Delsarte–Yudin bounds for 98 particles on the sphere S³ with the logarithmic repulsion −ln r

N = 98 classical particles lie on the unit sphere in ℝ⁴, and r is the chord between two. The energy E sums −ln r over all 4753 pairs, and E₀ is its minimum.

Bounds are rounded outwards (lower ones down, upper ones up). Gaps come from the printed bounds, and shares of the gap are rounded so that they add up.

With t = x·y = 1 − r²/2, a pair has f(t) = −½ ln(2 − 2t). The zonal polynomials of S³ are P₁ = t, P₂ = (4t² − 1)/3, P₃ = 2t³ − t, P₄ = (16t⁴ − 12t² + 1)/5, P₅ = (16t⁵ − 16t³ + 3t)/3, P₆ = (64t⁶ − 80t⁴ + 24t² − 1)/7, … By the addition theorem, each structure factor S_k = 1 + (1/49) Σ_pairs P_k(t) is a sum of squares. For h = Σ c_k P_k,
E = 4802 c₀ − 49 h(1) + Σ_pairs (f − h) + 49 Σ_(k≥1) c_k S_k,
so E₀ ≥ 4802 c₀ − 49 h(1) if h ≤ f and c₁, c₂, … ≥ 0.

Where should h touch f? The uniform moments are ⟨t^j⟩ = 0, 1/4, 0, 1/8, 0, 5/64, 0, 7/128, 0, … If S₁ to S_m vanished, a particle's 97 partners would have Σ t^j = 98⟨t^j⟩ − 1 = −1, 47/2, −1, 45/4, −1, 213/32, −1, 279/64, −1, … up to j = m. Rule m, the Gauss or Radau quadrature for these sums, puts w partners at each root t of a polynomial. As f's derivatives are nonnegative, its Hermite interpolant there is an h ≤ f. Each has c_k ≥ 0, and proves E₀ ≥ 49 Σ w f. The last column is the rule's own 1 + Σ w P_(m+1)(t), which no real configuration can make negative. The table skips some m, and its entries are calculated from the unrounded t and w.
m | polynomial | t (w) | f(t) | lower bound | S_(m+1)
1 | 97t + 1 | −0.010 (97) | −0.3517 | −1672 | −31
2 | (t + 1)(64t − 15) | −1 (19.23), 0.234 (77.77) | −0.6931, −0.2130 | −1465 | −34
3 | 62t² + 2t − 15 | −0.508 (47.93), 0.476 (49.07) | −0.5521, −0.02344 | −1352.8 | −18
4 | (t + 1)(90t² − 26t − 15) | −1 (6.79), −0.289 (53.46), 0.577 (36.75) | −0.6931, −0.4734, 0.08420 | −1319.1 | −19
5 | 84t³ + 6t² − 40t − 1 | −0.715 (23.63), −0.025 (47.81), 0.668 (25.56) | −0.6161, −0.3589, 0.2048 | −1297.7 | −11
7 | 544t⁴ + 80t³ − 378t² − 30t + 29 | −0.817 (12.72), −0.338 (33.68), 0.257 (34.88), 0.751 (15.72) | −0.6452, −0.4921, −0.1978, 0.3477 | −1284.69 | −6.9
8 | (t + 1)(2320t⁴ − 448t³ − 1392t² + 168t + 87) | −1 (1.63), −0.701 (18.43), −0.208 (33.28), 0.334 (30.11), 0.769 (13.56) | −0.6931, −0.6122, −0.4412, −0.1433, 0.3852 | −1282.93 | −5.7
9 | 688t⁵ + 240t⁴ − 592t³ − 144t² + 93t + 9 | −0.880 (6.98), −0.549 (21.49), −0.089 (30.38), 0.390 (25.9), 0.779 (12.25) | −0.6622, −0.5654, −0.3893, −0.09937, 0.4084 | −1282.178 | −1.5
10 | (t + 1)(384t⁵ + 80t⁴ − 320t³ − 48t² + 48t + 3) | −1 (0.64), −0.829 (8.81), −1/2 (21.44), −0.060 (29.09), 0.400 (24.97), 0.781 (12.06) | −0.6931, −0.6484, −0.5493, −0.3759, −0.09093, 0.4118 | −1282.098 | 4.8
At m = 11, 32t⁶ + 96t⁵ − 80t³ − 12t² + 12t + 1 has a root outside (−1, 1). Rule 10 has S₁₂ = 8.2, S₁₃ = −4.7, S₁₄ = −1.7, S₁₅ = 1.6, S₁₆ = 0.89.

For an explicit h of degree 5, round the nodes to −0.7, −0.7, 0, 0, 0.7, 0.7 (doubled where h is tangent). Calculated unrounded and shown to 4 decimals, f's divided differences are
order 0: −0.6119, −0.6119, −0.3466, −0.3466, 0.2554, 0.2554
order 1: 0.2941, 0.379, 0.5, 0.86, 1.6667
order 2: 0.1213, 0.1728, 0.5143, 1.1524
order 3: 0.0736, 0.2439, 0.9116
order 4: 0.1216, 0.477
order 5: 0.2538
h = −0.6119 + 0.2941(t + 0.7) + 0.1213(t + 0.7)² + 0.0736(t + 0.7)²t + 0.1216(t + 0.7)²t² + 0.2538(t + 0.7)²t²(t − 0.7)
= −0.3466 + 0.5t + 0.1969t² + 0.1195t³ + 0.2993t⁴ + 0.2538t⁵
= −0.2599 + 0.6391 P₁ + 0.316 P₂ + 0.1867 P₃ + 0.0935 P₄ + 0.0476 P₅.
Here f − h = (t + 0.7)²t²(t − 0.7)² f⁽⁶⁾(ξ)/720 ≥ 0, h(1) = 1.023 and E₀ ≥ −1299.

Rule 10 violates S₁₃ ≥ 0. Linear programs go further, with h ≤ f proved in interval arithmetic.
degree | k > 10 held at S_k ≈ 0 | nearest shells t (w) with w ≥ 0.01, uncertified | lower bound | next S_k ≤ −0.002 (k ≤ 30) | seconds
13 | 13 | −0.044 (27.69), 0.404 (24.59), 0.781 (12.01) | −1282.083 | S₁₄ = −4.7 | 0.05
14 | 13, 14 | 0.01 (21.52), 0.411 (23.64), 0.781 (11.92) | −1282.060 | S₁₅ = −4.0 | 0.07
15 | 13, 14, 15 | 0.152 (13.11), 0.433 (20.45), 0.783 (11.68) | −1281.994 | S₁₆ = −1.5 | 0.06
16 | 13, 14, 15, 16 | 0.202 (12.47), 0.442 (18.83), 0.783 (11.63) | −1281.986 | S₁₇ = −1.6 | 0.06
30 | 13, 14, 15, 16, 17, 21, 22, 27 | 0.278 (12.56), 0.461 (15.35), 0.784 (11.51) | −1281.961 | – | 0.09

The best of 1000 numerical descents has, numerically, 27 kinds of site, with t from −0.942 to 0.838. Its verified energy gives −1281.961 ≤ E₀ ≤ −1281.722. Random positions average −1188.25, so the correlation energy (the amount that the upper bound saves) is 93.47. Relative to the correlation energy, the gap is 418% at degree 1, 196% at 2, 76% at 3, 40% at 4, 17% at 5, 3.2% at 7, 1.3% at 8, 0.49% at 9, 0.40% at 10, 0.39% at 13, 0.36% at 14, 0.29% at 15, 0.28% at 16 and 0.26% at 30.

Of the remaining gap of 0.239, Σ (f − h) supplies 57.9% (all shares are uncertified, and from unrounded values). Here the trial's pairs are assigned to the relaxed optimum's nearest shell in t, for the first 7 of 10:
r | partners, relaxed | partners, trial | share of gap
0.657 | 11.5 | 12.04 | 54.5%
1.039 | 15.3 | 16.37 | 1.4%
1.202 | 12.6 | 11.35 | 0.1%
1.384 | 4.45 | 5.35 | under 0.1%
1.473 | 18.3 | 17.22 | under 0.1%
1.599 | 8.61 | 7.67 | under 0.1%
1.692 | 3.59 | 5.88 | under 0.1%
The S_k supply 42.1%, with 11.3% from those that the next table leaves out. Forbidding P_k at degree 30 adds the last column to the relative gap. A 0 means zero within the solvers' tolerance.
k | c_k | relaxed S_k | trial S_k | share of gap | loss
1 | 0.653 | 0 | 0 | 0% | 1500%
2 | 0.346 | 0 | 1.1×10⁻⁵ | 0.1% | 349%
8 | 0.0130 | 0 | 0.026 | 6.9% | 2.5%
9 | 0.00461 | 0 | 0.15 | 14.6% | 0.72%
10 | 0 | 0.66 | 1.0 | 0% | 0
11 | 0 | 5.7 | 5.2 | 0% | 0
12 | 0 | 2.4 | 1.9 | 0% | 0
13 | 0.00144 | 0 | 0.14 | 4.3% | 0.11%
14 | 0.00122 | 0 | 0.20 | 4.9% | 0.11%

No slack term can exceed the gap, so a ground state has every r ≥ 0.26 (by interval bounds on the last f − h; the trial's least is 0.568) and S₁ ≤ 0.239/(49c₁) ≤ 0.0075, or |Σx| ≤ 0.86.